Certifying the spin gap of a C₁₂H₁₀ hydrocarbon with two squares in the Pariser–Parr–Pople model

The molecule is C₁₂H₁₀, with the SMILES C=CC(C=C)=CC1=C2C=CC2=C1. Its 12 carbons, numbered in that order, have one π orbital each, and the 13 bonds are 1–2–3–4–5, 6–7–…–12, 3–6, 7–12 and 8–11. The Hamiltonian is H = −t Σ hᵢⱼ + U Σ nᵢ↑nᵢ↓ + Σ Vᵢⱼ(nᵢ − 1)(nⱼ − 1), where hᵢⱼ = Σσ (c†ᵢσ cⱼσ + h.c.) hops along a bond. Here t = 2.4 eV and U = 11.26 eV. The geometry is idealized as flat, with bonds of 1.4 Å, regular rings, radial bonds from the rings and 120° angles in the chains; 1–2–3–4, 6–3–4–5, 2–3–6–7 and 3–6–7–8 are trans. The last sum has each pair of atoms once. At r Å apart, Vᵢⱼ is Ohno's form U/√(1 + (Ur/14.4)²) rounded to 0.01 eV, which at the shortest distances gives 7.59 eV at 1.40 Å, 6.11 eV at 1.98 Å and 5.25 eV at 2.425 Å.

For 12 π electrons in this finite lattice model, E(S) is the lowest energy with total spin S. Which spin lies lowest, and by how much?

Bounds are rounded outwards (lower ones down, upper ones up). Gaps and percentages come from the rounded numbers.

The Hückel levels are ±5.9962, ±4.7024, ±2.9064, ±2.4000, ±1.4733 and ±0.6595 eV, so 12 free electrons close a shell below a gap of 1.3190 eV. Atom by atom, the frontier orbitals are (0.34, 0.09, −0.32, 0.09, 0.34, −0.28, 0.24, 0.46, 0.16, −0.42, −0.28, −0.12) at −0.6595 eV and (0.34, −0.09, −0.32, −0.09, 0.34, 0.28, 0.24, −0.46, 0.16, 0.42, −0.28, 0.12) at 0.6595 eV. Atoms 1, 3, 5, 7, 9 and 11 form one sublattice, against six in the other, so Ovchinnikov's rule suggests S = 0. The table has the first four of the seven possible spins.

S | multiplets | free electrons | E(S) ≤ (Lanczos vector)
0 | 226,512 | −36.28 | −25.837
1 | 382,239 | −34.96 | −24.781
2 | 196,625 | −32.01 | −22.689
3 | 44,044 | −27.21 | −19.323

The trial states suggest Δ = E(1) − E(0) ≈ 1.056 eV, but a positive lower bound on Δ needs a lower bound on E(1) above −25.837 eV. We minimize ⟨H⟩ over moments for which ⟨A†B⟩ is a positive semidefinite matrix, and verify the dual solution in interval arithmetic. The sector enters as ⟨A†Z⟩ = 0 for Z = Σnᵢ − 12 and the total Sᶻ − S and S⁺, which annihilate a multiplet's top state. Moments are averaged over particle–hole conjugation. Rung 0 draws A and B from 1, cᵢσ, nᵢ, nᵢ↑nᵢ↓, cᵢ↑cᵢ↓ and the spins Sᵢ, and each later rung adds a family, all together with adjoints, spin-rotated images and i ↔ j.

rung | added | moments | seconds | E(0) ≥ | E(1) ≥ | Δ ≥ | Δ ≤
0 | – | 312 and 552 | 0.6 | −36.276 | −34.957 | −9.120 | 11.495
1 | nᵢ↓cᵢ↑ on the 12 atoms | 408 and 750 | 1 | −30.893 | −29.952 | −4.115 | 6.112
2 | c†ᵢσ cⱼσ′ and cᵢσ cⱼσ′ on the 13 bonds | 940 and 1994 | 7.6 | −27.943 | −26.849 | −1.012 | 3.162
3 | Sᶻᵢcⱼ↑ + S⁻ᵢcⱼ↓ on the 13 bonds | 1320 and 2754 | 18 | −27.261 | −26.303 | −0.466 | 2.480
4 | nᵢcⱼ↑ on the 13 bonds | 1940 and 4008 | 44 | −26.772 | −25.801 | 0.036 | 1.991

Rung 4 is the first to prove Δ > 0, and the last bracket is 185% as wide as the expected gap. For the other spins, rung 2 without the condition on S⁺ gives E(S) ≥ −24.222 eV for all S ≥ 2. So the ground state is a singlet, as the sublattice count suggested, and these bounds put every other spin at least 0.036 eV higher. The differences of each rung's two lower bounds, 0.941, 1.094, 0.958 and 0.971 eV from rung 1 on, are only estimates. At rung 2, a rotation-invariant mixture with only ⟨S²⟩ ≥ 2 has 940 moments and gives E(1) ≥ −27.794 eV, a loss of 0.945 eV. Keeping Sᶻ = 1 but dropping the condition on S⁺ gives −26.864 eV, a loss of 0.015 eV.

Some uncertified moments at rung 4, beside the trial states', are:

moment | S = 0, optimum | S = 0, trial | S = 1, optimum | S = 1, trial
⟨Sᶻ₁⟩ | 0.000 | 0.000 | 0.132 | 0.156
⟨Sᶻ₂⟩ | 0.000 | 0.000 | −0.020 | −0.044
⟨Sᶻ₃⟩ | 0.000 | 0.000 | 0.105 | 0.150
⟨Sᶻ₄⟩ | 0.000 | 0.000 | −0.020 | −0.044
⟨Sᶻ₅⟩ | 0.000 | 0.000 | 0.134 | 0.155
⟨Sᶻ₆⟩ | 0.000 | 0.000 | 0.077 | 0.043
⟨Sᶻ₇⟩ | 0.000 | 0.000 | 0.041 | 0.057
⟨Sᶻ₈⟩ | 0.000 | 0.000 | 0.197 | 0.244
⟨h₁₂⟩ | 1.649 | 1.705 | 1.535 | 1.564
⟨h₂₃⟩ | 0.845 | 0.761 | 0.948 | 0.922
⟨h₃₄⟩ | 0.839 | 0.749 | 0.950 | 0.922
⟨h₃₆⟩ | 1.309 | 1.413 | 1.020 | 0.929
⟨h₄₅⟩ | 1.648 | 1.707 | 1.530 | 1.564
⟨h₆₇⟩ | 1.026 | 0.859 | 1.207 | 1.290
⟨h₇₈⟩ | 1.071 | 1.173 | 0.804 | 0.660
⟨h₇,₁₂⟩ | 0.897 | 0.885 | 0.945 | 0.892
electrons per orbital at −1.4733 | 1.854 | 1.872 | 1.744 | 1.797
electrons per orbital at −0.6595 | 1.706 | 1.786 | 1.169 | 1.095
electrons per orbital at 0.6595 | 0.294 | 0.214 | 0.831 | 0.905
electrons per orbital at 1.4733 | 0.146 | 0.128 | 0.256 | 0.203

For the plain Hubbard model on the same graph, in units of t, the first rungs give these lower bounds on Δ.

model | E(0) ≤ | E(1) ≤ | difference | rung 1 | rung 2
Hubbard, U = 1t | −12.367 | −11.924 | 0.443 | 0.199 | 0.205
Hubbard, U = 2t | −10.124 | −9.756 | 0.368 | −0.256 | −0.223
Hubbard, U = 4t | −7.024 | −6.759 | 0.265 | −0.827 | −0.751